Ising model on the stuffed honeycomb lattice: how to share the energy among clusters

The infinite stuffed honeycomb lattice consists of the integer points (x, y), of type A where x − y is divisible by 3 and B elsewhere, with metric R² = x² + xy + y². Each site has a spin σ = ±1, and H = Σ J σᵢσⱼ − Σ h σᵢ, counting each pair once, with couplings labelled by symmetry class.

class | R² | example | pairs per site
1 | 1 | (0,0) to (1,0), A–B | 2
1′ | 1 | (1,0) to (0,1), B–B | 1

Bound the ground-state energy per site, E₀, for (J₁, J₁′, h) = (5, 5, 11) and (2, 2, 1).

Lower bounds given as decimals are rounded down. Gaps come from the printed bounds.

With spatial averages M = ⟨σ⟩ and C = ⟨σᵢσⱼ⟩, the energy per site is E = 2J₁C₁ + J₁′C₁′ − (1/3)hM_A − (2/3)hM_B. If a cluster's energy ε averages to E over its symmetry images, then E₀ ≥ min ε. Equal shares divide each coefficient by the number of such terms in the cluster. Optimized shares, from a linear program, move weight between terms that are congruent under the lattice's symmetries. Consistent marginals also allow differences of congruent products that are not in H, which average to zero too. Every bound is checked exactly on all states. The clusters need not be nested, and a site's letter also stands for its value.

sites | cluster | terms in M_A, M_B, C₁, C₁′ | states up to symmetry
7 | a (1,0), b (2,0), c (0,1), d (1,1), e (2,1), f (0,2), g (1,2) | 1, 6, 6, 6 | 26
8 | a (1,−1), b (0,0), c (1,0), d (2,0), e (−1,1), f (0,1), g (1,1), k (0,2) | 2, 6, 8, 5 | 84
10 | a (1,−1), b (2,−1), c (0,0), d (1,0), e (2,0), f (−1,1), g (0,1), k (1,1), l (−1,2), m (0,2) | 4, 6, 14, 5 | 312
13 | a (2,−1), b (0,0), c (1,0), d (2,0), e (3,0), f (0,1), g (1,1), k (2,1), l (−1,2), m (0,2), o (1,2), p (2,2), r (0,3) | 7, 6, 18, 6 | 828

The 7-site cluster can be checked by hand. The table below lists its states up to symmetry, with their sums of the terms in M_A, M_B, C₁, C₁′, and their energies.
For (5, 5, 11), equal shares for (M_A, M_B, C₁, C₁′) are (−11/3, −11/9, 5/3, 5/6), which gives ε₁ ≥ −26/3.
For (2, 2, 1), equal shares are (−1/3, −1/9, 2/3, 1/3), which gives ε₂ ≥ −7/3.

abcdefg | sums of its terms | 18ε₁ | 9ε₂
+++++++ | 1, 6, 6, 6 | 72 | 45
++++++− | 1, 4, 4, 2 | −4 | 23
+++++−− | 1, 2, 2, 2 | −20 | 13
++++−−+ | 1, 2, 2, −2 | −80 | 1
++++−−− | 1, 0, 0, 2 | −36 | 3
+++−+++ | −1, 6, −6, 6 | −156 | −21
+++−++− | −1, 4, −4, 2 | −112 | −19
+++−+−− | −1, 2, −2, 2 | −8 | −5
+++−−−+ | −1, 2, −2, −2 | −68 | −17
+++−−−− | −1, 0, 0, 2 | 96 | 9
++−+−++ | 1, 2, 2, −2 | −80 | 1
++−+−+− | 1, 0, 0, −2 | −96 | −9
++−+−−− | 1, −2, −2, 2 | −52 | −7
++−−−++ | −1, 2, −2, −2 | −68 | −17
++−−−+− | −1, 0, 0, −2 | 36 | −3
++−−−−− | −1, −2, 2, 2 | 200 | 23
+−−+++− | 1, 0, 0, −6 | −156 | −21
+−−++−− | 1, −2, −2, −2 | −112 | −19
+−−+−−+ | 1, −2, −2, −2 | −112 | −19
+−−+−−− | 1, −4, −4, 2 | −68 | −17
+−−−++− | −1, 0, 0, −6 | −24 | −15
+−−−+−− | −1, −2, 2, −2 | 140 | 11
+−−−−−+ | −1, −2, 2, −2 | 140 | 11
+−−−−−− | −1, −4, 4, 2 | 304 | 37
−−−+−−− | 1, −6, −6, 6 | −24 | −15
−−−−−−− | −1, −6, 6, 6 | 468 | 63

For (5, 5, 11), take σ = −1 on type A and σ = +1 on type B. Its moments (M_A, M_B, C₁, C₁′) are (−1, 1, −1, 1), so E₀ ≤ −26/3. The table gives a lowest state of each cluster under equal shares, and its lower bounds. Gaps, in brackets, are relative to the ordering energy (a uniformly random configuration’s energy minus this one’s), 26/3. Consistent marginals gain nothing over optimized shares on these clusters. An entry “same” repeats the bound to its left.

sites | lowest state | equal | optimized
7 | +++−+++ | −26/3 | same
8 | ++−++−++ | −82/9 (5.1%) | −26/3
10 | +++−+−+++− | −26/3 | same
13 | +++−+−++++−++ | −26/3 | same

So E₀ = −26/3. On 8 sites equal shares pick ++−++−++, which, averaged over the cluster's symmetries, gives ⟨bc⟩ = −1 but ⟨ab⟩ = 1, although these are congruent.

For (2, 2, 1), take the structure found for (5, 5, 11). Its moments are (−1, 1, −1, 1), so E₀ ≤ −7/3. Gaps, in brackets, are relative to the ordering energy, 7/3. Consistent marginals gain nothing over optimized shares on these clusters.

sites | lowest state | equal | optimized
7 | +++−+++ | −7/3 | same
8 | +−+++−−+ | −113/45 (7.6%) | −7/3
10 | +−−+++−−−+ | −2.797 (20%) | −7/3
13 | +++−+−++++−++ | −7/3 | same

So E₀ = −7/3.

The linear programs for the two largest clusters took 0.08 s on 10 sites and 0.2 s on 13 sites.